Three quarks of masses 1, 2 and 3 with linear forces alone

In the 3D continuum (ħ = 1), with no exchange symmetry imposed, H = p₁²/2 + p₂²/4 + p₃²/6 + Σ rᵢⱼ. Bound the lowest energy E at zero total momentum.

Final and intermediate bounds are rounded outwards (lower ones down, upper ones up), with their coefficients rounded in the safe direction. Gaps come from the printed numbers.

1. Sharing the kinetic energy. Each of these momenta is conjugate to its pair's separation, and is squared using p₁ + p₂ + p₃ = 0:
k₁₂ = 0.6p₁ − 0.4p₂, k₁₂² = 0.6p₁² + 0.4p₂² − 0.24p₃²
k₁₃ = 2p₁/3 − p₃/3, k₁₃² = 2p₁²/3 − 2p₂²/9 + p₃²/3
k₂₃ = p₂/2 − p₃/2, k₂₃² = −p₁²/4 + p₂²/2 + p₃²/2
The kinetic energy is at least 0.491k₁₂² + 0.417k₁₃² + 0.291k₂₃², term by term:
p₁²: 0.6·0.491 + (2/3)·0.417 − (1/4)·0.291 ≤ 1/2
p₂²: 0.4·0.491 − (2/9)·0.417 + (1/2)·0.291 ≤ 1/4
p₃²: −0.24·0.491 + (1/3)·0.417 + (1/2)·0.291 ≤ 1/6

2. The pairs. H is at least the sum of three pair Hamiltonians, each its ak² plus its potential. If φu > 0 and Q = r(h − ε)(φu)/φ ≥ 0, then h ≥ ε, by Barta's inequality. The polynomial u is the series solution of Q = 0, cut off and rounded down.
As 0.491 ≥ 1/2.04, pair 12 is at least h/2.04, with h = −∇² + 2.04r.
ε = 3.65, φ = exp(−2.4r): Q = −ru″ − (2 − 4.8r)u′ + (4.8 − 9.41r + 2.04r²)u.
Then u = 1 + 2.4r + 2.27r² + 1.01r³ gives Q ≥ 0.01r + 0.024r² + 2.927r³ − 4.874r⁴ + 2.060r⁵ ≥ 0, as 4.874² ≤ 4·2.927·2.060.
As 0.417 ≥ 1/2.40, pair 13 is at least h/2.40, with h = −∇² + 2.40r.
ε = 4.07, φ = exp(−2.6r): Q = −ru″ − (2 − 5.2r)u′ + (5.2 − 10.83r + 2.4r²)u.
Then u = 1 + 2.6r + 2.70r² + 1.36r³ gives Q ≥ 0.01r + 0.042r² + 5.287r³ − 8.249r⁴ + 3.264r⁵ ≥ 0, as 8.249² ≤ 4·5.287·3.264.
As 0.291 ≥ 1/3.44, pair 23 is at least h/3.44, with h = −∇² + 3.44r.
ε = 5.18, φ = exp(−2.9r): Q = −ru″ − (2 − 5.8r)u′ + (5.8 − 13.59r + 3.44r²)u.
Then u = 1 + 2.9r + 3.34r² + 1.84r³ gives Q ≥ 0.01r + 0.065r² + 7.273r³ − 13.52r⁴ + 6.329r⁵ ≥ 0, as 13.52² ≤ 4·7.273·6.329.
So E ≥ 3.65/2.04 + 4.07/2.40 + 5.18/3.44 ≥ 4.990.

3. A Gaussian. Take ψ = exp(−(3r₁₂² + 4r₁₃² + 6r₂₃²)/2), and read its coefficients as conductances, with Laplacian
L = [7, −3, −4; −3, 9, −6; −4, −6, 10].
With node 3 grounded, its inverse is [9, 3; 3, 7]/54.
The resistances Rᵢⱼ are 10 (12), 9 (13) and 7 (23), over 54. Each component of rᵢⱼ has the variance Rᵢⱼ/2, so ⟨r⟩ = 2√(R/π) and ⟨1/r⟩ = 2/√(πR), while ⟨pᵢ²⟩ = 3Lᵢᵢ/2. The kinetic energy is (3/4)(7 + 9/2 + 10/3) = 89/8, and Σ⟨r⟩ = 2(√10 + √9 + √7)/√(54π) ≤ 1.3525.

4. The upper bound. Stretching that state by t gives ⟨H⟩ ≤ 89/(8t²) + 1.3525t. At t = 2.54, E ≤ 5.160.

Result: 4.990 ≤ E ≤ 5.160. The gap is 9.9% of the trial state's kinetic energy, (89/8)/2.54² ≈ 1.72. Exact pair levels, which guided each ε, would give 5.139, and a basis of Gaussians gives 5.148 (both uncertified).

Second case. With no exchange symmetry imposed, H = p₁²/2 + p₂²/4 + p₃²/6 + Σ (rᵢⱼ − 1/(4rᵢⱼ)).

1. Sharing the kinetic energy. As in the last case.

2. The pairs.
As 0.491 ≥ 1/2.04, pair 12 is at least h/2.04, with h = −∇² − 0.51/r + 2.04r.
ε = 3.11, φ = exp(−2.5r): Q = −ru″ − (2 − 5r)u′ + (4.49 − 9.36r + 2.04r²)u.
Then u = 1 + 2.245r + 1.990r² + 0.8218r³ gives Q ≥ 0.00505r + 0.0003r² + 1.9702r³ − 3.6325r⁴ + 1.6764r⁵ ≥ 0, as 3.6325² ≤ 4·1.9702·1.6764.
As 0.417 ≥ 1/2.40, pair 13 is at least h/2.40, with h = −∇² − 0.6/r + 2.40r.
ε = 3.37, φ = exp(−2.7r): Q = −ru″ − (2 − 5.4r)u′ + (4.8 − 10.66r + 2.4r²)u.
Then u = 1 + 2.4r + 2.30r² + 1.05r³ gives Q ≥ 0.02r + 0.096r² + 3.292r³ − 5.673r⁴ + 2.52r⁵ ≥ 0, as 5.673² ≤ 4·3.292·2.52.
As 0.291 ≥ 1/3.44, pair 23 is at least h/3.44, with h = −∇² − 0.86/r + 3.44r.
ε = 4.06, φ = exp(−3.1r): Q = −ru″ − (2 − 6.2r)u′ + (5.34 − 13.67r + 3.44r²)u.
Then u = 1 + 2.67r + 2.856r² + 1.467r³ gives Q ≥ 0.0058r + 0.00254r² + 5.2632r³ − 10.230r⁴ + 5.0464r⁵ ≥ 0, as 10.230² ≤ 4·5.2632·5.0464.
So E ≥ 3.11/2.04 + 3.37/2.40 + 4.06/3.44 ≥ 4.108.

3. A Gaussian. Take ψ = exp(−(3r₁₂² + 4r₁₃² + 6r₂₃²)/2), and read its coefficients as conductances, with Laplacian
L = [7, −3, −4; −3, 9, −6; −4, −6, 10].
With node 3 grounded, its inverse is [9, 3; 3, 7]/54.
The resistances Rᵢⱼ are 10 (12), 9 (13) and 7 (23), over 54. The kinetic energy is (3/4)(7 + 9/2 + 10/3) = 89/8, Σ⟨1/r⟩ = 2√(54/π)·(1/√10 + 1/√9 + 1/√7) ≥ 8.5200, and Σ⟨r⟩ = 2(√10 + √9 + √7)/√(54π) ≤ 1.3525.

4. The upper bound. Stretching that state by t gives ⟨H⟩ ≤ 89/(8t²) + 1.3525t − 2.13/t. At t = 2.34, E ≤ 4.287.

Result: 4.108 ≤ E ≤ 4.287. The gap is 8.8% of the trial state's kinetic energy, (89/8)/2.34² ≈ 2.03. Exact pair levels would give 4.231, and a basis of Gaussians gives 4.251 (both uncertified).